Ising model on the body-centred tetragonal lattice, with J₁, J₂, J₃, J₄ and J₆′

The infinite body-centred tetragonal lattice consists of the integer points (x, y, z) with all three coordinates even or all odd, with metric R² = x² + y² + 3z². Each site has a spin σ = ±1, and H = Σ J σᵢσⱼ, counting each pair once, with couplings labelled by symmetry class.

class | R² | example | pairs per site
1 | 4 | (0,0,0) to (2,0,0) | 2
2 | 5 | (0,0,0) to (1,1,1) | 4
3 | 8 | (0,0,0) to (2,2,0) | 2
4 | 12 | (0,0,0) to (0,0,2) | 1
6′ | 16 | (0,0,0) to (4,0,0), Δz = 0 | 2

Bound the ground-state energy per site, E₀, for (J₁, J₂, J₃, J₄, J₆′) = (−3, −1, 2, −1, 1), (5, 1, 2, 2, 2), (6, −5, 4, −1, 3), (3, 2, 1, −1, 1) and (−20, 5, 3, 19, 3).

With spatial averages C = ⟨σᵢσⱼ⟩, the energy per site is E = 2J₁C₁ + 4J₂C₂ + 2J₃C₃ + J₄C₄ + 2J₆′C₆′. An inequality that holds in every state of a small cluster can be averaged over all the cluster's symmetry images. That makes it a linear constraint on these moments in any configuration, periodic or not. Below, a, b, c, … are the values on a cluster's sites, in order, and brackets give the classes of their pairs. Each step adds a constraint that the last optimum violates, and minimizes E again. The steps were picked from a wider search, with the final certificate known.

For (−3, −1, 2, −1, 1), E = −6C₁ − 4C₂ + 4C₃ − C₄ + 2C₆′. Term by term, E ≥ −17 at the moments (C₁, C₂, C₃, C₄, C₆′) = (1, 1, −1, 1, −1).
On the right triangle a (0,0,0), b (2,0,0), c (0,2,0) [ab, ac in class 1; bc in 3], ⟨(b+c−a)²⟩ = 3 − 4C₁ + 2C₃ ≥ 1, as the sum is odd, so L₁ = 1 − 2C₁ + C₃ ≥ 0. It was −2 at the last optimum; now linear programming gives E ≥ −11 at (0, 1, −1, 1, −1).
On the triangle a (0,0,0), b (2,2,0), c (1,1,1) [ac, bc in 2; ab in 3], (a+b−c)² ≥ 1 gives L₂ = 1 − 2C₂ + C₃ ≥ 0. It was −2; now E ≥ −9 at (1, 1, 1, 1, −1).
On (−2,0,0), (0,0,0), (2,0,0) [ab, bc in 1; ac in 6′], (a−b+c)² ≥ 1 gives L₃ = 1 − 2C₁ + C₆′ ≥ 0. It was −2; now E ≥ −7 at (0, 0, −1, 1, −1).
On (−2,0,0), (2,0,0), (0,2,0) [ac, bc in 3; ab in 6′], (a+b+c)² ≥ 1 gives L₄ = 1 + 2C₃ + C₆′ ≥ 0. It was −2; now E ≥ −19/3 at (1/3, 1/3, −1/3, 1, −1/3).
On the centred square a (0,−2,0), b (−2,0,0), c (0,0,0), d (2,0,0), e (0,2,0) [ac, bc, cd, ce in 1; ab, ad, be, de in 3; ae, bd in 6′], ⟨(a+b−c+d+e)²⟩ = 5 − 8C₁ + 8C₃ + 4C₆′ ≥ 1, so L₅ = 1 − 2C₁ + 2C₃ + C₆′ ≥ 0. It was −2/3; now E ≥ −6 at (1/2, 1/2, 0, 1, 0).
The certificate is E + 6 = L₁ + 2L₂ + (3/2)L₃ + (1/2)L₅ + (1 − C₄), in which no term is negative. From above, a search of periodic cells suggests σ = −1 only where y ≡ 0, 1, 2, 3 mod 8 (8-site cell). Per cell 4 of 16, 8 of 32, 8 of 16, 0 of 8 and 8 of 16 pairs are antiparallel, which matches the optimum, so E₀ = −6.
Relative to the ordering energy (a uniformly random configuration’s energy minus this one’s), 6, the gap went 183%, 83%, 50%, 17%, 5.6%, 0, and dropping one constraint reopens it to 17% (L₁), 33% (L₂), 50% (L₃) or 5.6% (L₅). For general couplings the multipliers are −J₁ − 2J₆′ on L₁, −2J₂ on L₂, (2J₆′ − J₁ − 2J₂ − 2J₃)/2 on L₃, (J₁ + 2J₂ + 2J₃ + 2J₆′)/2 on L₅ and −J₄ on (1 − C₄). Varying J₃ alone, the proof holds for 3/2 ≤ J₃ ≤ 7/2. Below 3/2 the structure is beaten by σ = +1 everywhere, with moments (1, 1, 1, 1, 1). Above 7/2 it is beaten by σ = −1 only where y ≡ 0, 1 mod 4 (4-site cell), with moments (0, 0, −1, 1, 1).

For (5, 1, 2, 2, 2), E = 10C₁ + 4C₂ + 4C₃ + 2C₄ + 4C₆′. With L₁ to L₅, E ≥ −20 at (−1, −1, 0, −1, −1).
On the sites of L₃, (a+b+c)² ≥ 1 gives L₆ = 1 + 2C₁ + C₆′ ≥ 0. It was −2; now E ≥ −16 at (−1, −1, −1, −1, 1).
On (0,0,0), (1,1,1), (0,0,2) [ab, bc in 2; ac in 4], (a+b+c)² ≥ 1 gives L₇ = 1 + 2C₂ + C₄ ≥ 0. It was −2; now E ≥ −12 at (−1, −1, −1, 1, 1).
On the sites of L₁, (a+b+c)² ≥ 1 gives L₈ = 1 + 2C₁ + C₃ ≥ 0. It was −2; now E ≥ −8 at (−1/3, −1, −1/3, 1, −1/3).
On the sites of L₅, ⟨(a+b+c+d+e)²⟩ = 5 + 8C₁ + 8C₃ + 4C₆′ ≥ 1, so L₉ = 1 + 2C₁ + 2C₃ + C₆′ ≥ 0. It was −2/3; now E ≥ −7 at (−1/2, −1, 0, 1, 0).
The certificate is E + 7 = (5/2)L₆ + 2L₇ + L₈ + (3/2)L₉. Take σ = −1 only where 2x + y + 2z ≡ 0, 1, 2, 3 mod 8 (8-site cell). Per cell 12 of 16, 16 of 32, 8 of 16, 8 of 8 and 8 of 16 pairs are antiparallel, and the moments are (−1/2, 0, 0, −1, 0), so E₀ = −7.
Relative to the ordering energy, 7, the gap went 186%, 129%, 71%, 14%, 0, and dropping one constraint reopens it to 71% (L₆), 57% (L₇), 14% (L₈) or 14% (L₉). The simpler choice of σ = −1 only where x + y + z ≡ 0, 1 mod 4 (4-site cell) has moments (−1, 0, 1, −1, 1), so the certificate's nonzero term is L₉ = 2, and it lies (3/2)·2 = 3 above the lower bound.

For (6, −5, 4, −1, 3), E = 12C₁ − 20C₂ + 8C₃ − C₄ + 6C₆′. With L₁ to L₉, E ≥ −19 at (−1, 1, 1, 1, 1).
On (0,0,0), (2,0,0), (1,1,1) [ab in 1; ac, bc in 2], (a+b−c)² ≥ 1 gives L₁₀ = 1 + C₁ − 2C₂ ≥ 0. It was −2; now E ≥ −17 at (0, 1/2, 0, 1, −1).
The certificate is E + 17 = (3/2)L₅ + (5/2)L₉ + 10L₁₀ + (1 − C₄) + 2(1 + C₆′). Take σ = −1 only where x − y ≡ 0, 2 mod 8 (4-site cell). Per cell 4 of 8, 4 of 16, 4 of 8, 0 of 4 and 8 of 8 pairs are antiparallel, which matches the optimum, so E₀ = −17.
Relative to the ordering energy, 17, the gap went 12%, 0, and dropping one constraint reopens it to 12% (L₁₀). Dropping just L₅ or L₉ costs nothing. As C₁ = −(1/4)L₅ + (1/4)L₉, any configuration within ε of E₀ has −(1/6)ε ≤ C₁ ≤ (1/10)ε.

For (3, 2, 1, −1, 1), E = 6C₁ + 8C₂ + 2C₃ − C₄ + 2C₆′. With L₁ to L₁₀, E ≥ −12 at (−1/2, −1, 0, 1, 0).
On the sites of L₁₀, (a+b+c)² ≥ 1 gives L₁₁ = 1 + C₁ + 2C₂ ≥ 0. It was −3/2; now E ≥ −7 at (0, −1/2, 0, 1, −1).
The certificate is E + 7 = L₉ + 4L₁₁ + (1 − C₄) + (1 + C₆′). Take σ = −1 only where 3x − y ≡ 0, 2 mod 8 (4-site cell). Per cell 4 of 8, 12 of 16, 4 of 8, 0 of 4 and 8 of 8 pairs are antiparallel, which matches the optimum, so E₀ = −7.
Relative to the ordering energy, 7, the gap went 71%, 0, and dropping one constraint reopens it to 71% (L₁₁). Dropping just L₉ costs nothing. For general couplings the multipliers are J₁ − J₂ − J₃ on L₆, J₃ on L₉, 2J₂ on L₁₁, −J₄ on (1 − C₄) and J₂ + 2J₆′ − J₁ on (1 + C₆′). Varying J₄ alone, the proof holds for J₄ ≤ 0.

For (−20, 5, 3, 19, 3), E = −40C₁ + 20C₂ + 6C₃ + 19C₄ + 6C₆′. With L₁ to L₁₁, E ≥ −47 at (1, 0, 1, −1, 1).
The certificate is E + 47 = 6L₁ + 6L₃ + 10L₇ + 16(1 − C₁) + 9(1 + C₄). Take σ = −1 only where z ≡ 0, 1 mod 4 (4-site cell). Per cell 0 of 8, 8 of 16, 0 of 8, 4 of 4 and 0 of 8 pairs are antiparallel, which matches the optimum, so E₀ = −47.
Relative to the ordering energy, 47, dropping one constraint reopens the gap to 13% (L₁), 26% (L₃) or 43% (L₇). As C₂ = (1/2)L₇ − (1/2)(1 + C₄), any configuration within ε of E₀ has −(1/18)ε ≤ C₂ ≤ (1/20)ε.

The searches whose results were kept took 1 s.